Certified bond orders and spin densities of m-xylylene in the Hubbard model

The molecule is C₈H₈, with the SMILES [CH2]c1cccc([CH2])c1. Its eight carbons, numbered in that order, have one π orbital each, and the eight bonds are 1–2–…–7, 2–8 and 6–8. The Hamiltonian is H = −t Σ hᵢⱼ + U Σ nᵢ↑nᵢ↓, where hᵢⱼ = Σσ (c†ᵢσ cⱼσ + h.c.) hops along a bond. Here t = 1 and U = 1, so energies are in units of t.

Consider the lowest state of this finite lattice model with eight π electrons and total spin S = Sᶻ = 1, or the equal mixture if there are several. We bound its expectation values of 12 local operators X, such as h₃₄, Sᶻ₁, n₁↑n₁↓ and S₃·S₄. A bond's order is ⟨hᵢⱼ⟩/2.

Bounds are rounded outwards (lower ones down, upper ones up). Ratios and percentages come from the printed numbers.

The Hückel levels are ±2.175, ±1.414, ±1.126 and 0 (twice), so eight free electrons leave an open shell, with two in the two orbitals at 0. A Lanczos vector of spin 1 over 3136 determinants shows that the lowest triplet has ⟨H⟩ ≤ −7.7910, against −7.6908 for the best determinant found, a correlation energy of 0.1002. So that triplet's ⟨X⟩ lies between the least and greatest values over all moments that obey its ceiling on ⟨H⟩, make ⟨A†B⟩ a positive semidefinite matrix, and have ⟨A†Z⟩ = 0 for Z = Σnᵢ − 8 and the total Sᶻ − 1 and S⁺. They are also invariant under particle–hole conjugation and the symmetry (1↔7, 2↔6, 3↔5). A and B run over 1, cᵢσ, nᵢ, nᵢ↑nᵢ↓, cᵢ↑cᵢ↓ and the spins Sᵢ and the families below, together with adjoints, spin-rotated images and i ↔ j.

level | added | moments | ⟨H⟩ ≥ | room under the ceiling | room/correlation energy | seconds for all X
1 | nᵢ↓cᵢ↑ on the 8 atoms | 180 | −7.8547 | 0.0637 | 64% | 3.1
2 | Sᶻᵢcⱼ↑ + S⁻ᵢcⱼ↓ on the 8 bonds; Sᶻᵢcₖ↑ + S⁻ᵢcₖ↓ on the 10 pairs i, k two bonds apart | 689 | −7.8118 | 0.0208 | 21% | 28
3 | nᵢcⱼ↑ on the 8 bonds; c†ᵢσ cⱼσ′ and cᵢσ cⱼσ′ on the 8 bonds; c†ⱼ↓cᵢ↑cᵢ↓ on the 8 bonds | 1563 | −7.8000 | 0.0090 | 9.0% | 170
4 | stationarity conditions, ⟨[H, A†B]⟩ = 0, true of any eigenstate, for A and B of the form cᵢ↑ or nᵢ↓cᵢ↑ | 1563 | −7.7985 | 0.0075 | 7.5% | 160

Each end of each interval on ⟨X⟩ has its own verified certificate.

X | free electrons | level 1 | level 2 | level 3 | level 4 | symmetry-averaged trial state
h₁₂ | 1.257 | [0.91, 1.40] | [1.03, 1.32] | [1.0818, 1.2670] | [1.1622, 1.1908] | 1.1771
h₂₃ | 1.010 | [0.82, 1.24] | [0.91, 1.15] | [0.9568, 1.1111] | [1.0204, 1.0471] | 1.0346
h₂₈ | 1.100 | [0.91, 1.26] | [1.005, 1.199] | [1.0427, 1.1696] | [1.0984, 1.1201] | 1.1111
h₃₄ | 1.348 | [1.188, 1.382] | [1.269, 1.362] | [1.2913, 1.3513] | [1.3150, 1.3325] | 1.3271
h₃₄ − h₂₃ | 0.338 | [0.00, 0.54] | [0.14, 0.44] | [0.1938, 0.3833] | [0.2745, 0.3081] | 0.2925
Sᶻ₁ | 0.292 | [0.228, 0.395] | [0.275, 0.368] | [0.2935, 0.3539] | [0.3197, 0.3304] | 0.3262
Sᶻ₂ | 0.000 | [−0.104, 0.056] | [−0.076, 0.016] | [−0.0613, −0.0031] | [−0.0358, −0.0291] | −0.0333
Sᶻ₃ | 0.125 | [0.034, 0.214] | [0.079, 0.183] | [0.0992, 0.1665] | [0.1282, 0.1387] | 0.1342
n₁↑n₁↓ | 0.165 | [0.072, 0.173] | [0.096, 0.152] | [0.1066, 0.1432] | [0.1224, 0.1286] | 0.1258
n₂↑n₂↓ | 0.250 | [0.175, 0.261] | [0.200, 0.241] | [0.2085, 0.2351] | [0.2196, 0.2263] | 0.2233
S₂·S₃ | −0.096 | [−0.47, 0.47] | [−0.172, −0.088] | [−0.1559, −0.1034] | [−0.1405, −0.1162] | −0.1261
S₃·S₄ | −0.170 | [−0.48, 0.48] | [−0.250, −0.176] | [−0.2358, −0.1903] | [−0.2226, −0.2015] | −0.2103

Level 2 proves that bond 3–4 has a higher order than 2–3, that the interaction lowers ⟨n₁↑n₁↓⟩ and that the interaction lowers ⟨S₃·S₄⟩. Level 3 proves that the spin density on atom 2 is negative. Subtracting level 4's intervals of h₃₄ and h₂₃ would give [0.2679, 0.3121], 1.32 times as wide as bounding the difference itself. Stationarity narrows the intervals by 54% for S₃·S₄ up to 88% for Sᶻ₂.

A worse trial state raises the ceiling. At level 3 the interval for h₂₃ then grows like this:

ceiling raised by | room | interval | width/√room
0 | 0.0090 | [0.9568, 1.1111] | 1.6
0.009 | 0.0180 | [0.9231, 1.1413] | 1.6
0.03 | 0.0390 | [0.8675, 1.1887] | 1.6
0.1 | 0.1090 | [0.7464, 1.2831] | 1.6

From the first row to the third, the width goes as the room to the power 0.50, near the ½ expected if the least energy at fixed ⟨X⟩ is quadratic in ⟨X⟩.